Is there a complete gap above band 1 of a rectangular lattice with plane group p2mm?

An atom in the infinite continuum has H = −∇² + V with

V = cos x + 1.5 cos y + cos x cos y.

The coordinates are the phases bᵢ·r of the cell's reciprocal basis, so ∇² = ∂x² + 1.5∂y², with energies in units of ħ²b₁²/2m. Reciprocal vectors G = (h, j) have integer entries, and |G|² = h² + 1.5j². Bound Δ = min E₂(k) − max E₁(k), over the whole Brillouin zone of the primitive cell.

Bounds are rounded outwards (lower ones down, upper ones up), and squared distances are rounded up. Percentages and bounds on Δ come from the printed numbers, unless marked “before rounding” or “by slope”.

Term by term V ≥ −(1×1 + 1.5×1 + 1×1) = −3.5, and subdividing the cell proves V ≥ v = −1.51.

Symmetry and time reversal leave 1/4 of the zone, a quadrilateral with corners Γ = (0, 0), X = (1/2, 0), Y = (0, 1/2) and S = (1/2, 1/2), where |k|² ≤ 5/8. Plane waves up to a cutoff give upper bounds. On the rest H(k) ≥ d(G) = (|G| − |k|max)² − 1.51. If every d exceeds 0.5, subtracting Σ V|G⟩⟨G|V/(d − 0.5) over them (Schur) gives a lower matrix, whose levels below 0.5 are lower bounds at every k. Where a coarse search puts the edges, the two matrices give:

G² up to | waves | least d | E₁ at S | E₂ at X
4 | 11 | (√5.5 − 0.791)² − 1.51 ≈ 0.9 | [−1.141, −0.428] | [−0.626, −0.128]
9 | 23 | (√10 − 0.791)² − 1.51 ≈ 4.1 | [−0.4684, −0.4666] | [−0.1678, −0.1657]
17.5 | 51 | (√22 − 0.791)² − 1.51 ≈ 13.7 | [−0.467626, −0.467624] | [−0.166618, −0.166614]

With 51 waves, the symmetry points and corners show that Δ ≤ −0.166 + 0.468 = 0.302:

k | levels for V = 0 | E₁ | E₂
Γ | 0, 1 (×2) | [−0.680, −0.679] | [0.406, 0.407]
X | 1/4 (×2) | [−0.579, −0.578] | [−0.167, −0.166]
Y | 3/8 (×2) | [−0.591, −0.590] | [0.342, 0.343]
S | 5/8 (×4) | [−0.468, −0.467] | [−0.135, −0.134]

In between, use that H(k) − |k|² is affine in k. Cut the domain into six cells and freeze the lowest state of each centre. Its energy is at least E₁ and convex in k, so the corners prove E₁ ≤ −0.388:

corners | top Ritz value there
Γ, Y, (1/4, 1/4) | −0.613, −0.473, −0.585
Γ, X, (1/4, 1/4) | −0.646, −0.494, −0.569
(1/4, 1/4), Y, (1/4, 1/2) | −0.534, −0.565, −0.522
(1/4, 1/4), (1/4, 1/2), S | −0.534, −0.517, −0.400
(1/4, 1/4), X, (1/2, 1/4) | −0.544, −0.540, −0.507
(1/4, 1/4), (1/2, 1/4), S | −0.545, −0.500, −0.388

For E₂, cut the domain afresh, and in each cell add to the lower matrix a large multiple of the projector on the centre's lowest state. That has rank one, so the least eigenvalue μ is still at most E₂. For any point c, μ − |k − c|² is concave in k, so its least value at the corners bounds the whole cell. With rounded entries this gives E₂ ≥ −0.214:

corners | μ there | c | squared distance to c | least difference
Γ, Y, (1/4, 1/4) | 0.404, 0.237, 0.026 | (1/4, 1/4) | 0.157, 0.157, 0 | 0.026
Γ, (1/4, 0), (1/4, 1/4) | 0.400, 0.009, 0.032 | (0.25, 0.09) | 0.075, 0.013, 0.039 | −0.007
(1/4, 0), X, (1/4, 1/4) | 0.006, −0.214, 0.023 | X | 0.063, 0, 0.157 | −0.214
(1/4, 1/4), Y, S | 0.032, 0.322, −0.210 | S | 0.157, 0.250, 0 | −0.210
(1/4, 1/4), X, (1/2, 1/4) | −0.011, −0.183, −0.167 | (0.5, 0.1) | 0.097, 0.015, 0.034 | −0.201
(1/4, 1/4), (1/2, 1/4), S | −0.002, −0.170, −0.152 | (0.5, 0.35) | 0.078, 0.015, 0.034 | −0.186

Conversely, E₁ ≥ −0.4676257 at S and E₂ ≤ −0.1666147 at X, so Δ ≤ 0.3010110. The slack is the distance to that, as a share of its size. Now bisect the worst cell repeatedly, each half keeping its parent's bound if that is better. Here the corner values and distances aren't rounded. For comparison, the last column uses only that √(E + 1.51) has slope at most 1 in k, with at least as many cells.

cells | max E₁ ≤ | min E₂ ≥ | Δ ≥ | slack | time | Δ ≥, by slope
2 + 2 | −0.258 | −0.294 | −0.036 | 112% | 14 ms | −1.385
6 + 6 | −0.388 | −0.214 | 0.174 | 42% | 56 ms | −0.642
24 + 24 | −0.4674 | −0.1685 | 0.2989 | 0.70% | 0.2 s | −0.108
100 + 100 | −0.4676242 | −0.1666174 | 0.3010068 | 0.0014% | 1.1 s | 0.172

So 0.3010068 ≤ Δ ≤ 0.3010110, and the gap is complete. Before rounding, the cutoff's uncertainty in the two levels behind the upper bound makes up nearly all of this interval. Discarding the cells whose bounds rule them out puts the maximum within 0.0024 of S and the minimum within 0.015 of X, up to symmetry, so the gap is indirect.

The same proof at other depths gives:

V scaled by | max E₁ | min E₂ | Δ
0.25 | [0.367, 0.368] | [0.289, 0.290] | [−0.079, −0.077]
0.5 | [0.098, 0.099] | [0.199, 0.200] | [0.100, 0.102]
0.75 | [−0.181, −0.180] | [0.036, 0.037] | [0.216, 0.218]
1 | [−0.4676257, −0.4676242] | [−0.1666174, −0.1666147] | [0.3010068, 0.3010110]

The gap opens between 0.25 and 0.5 times this depth.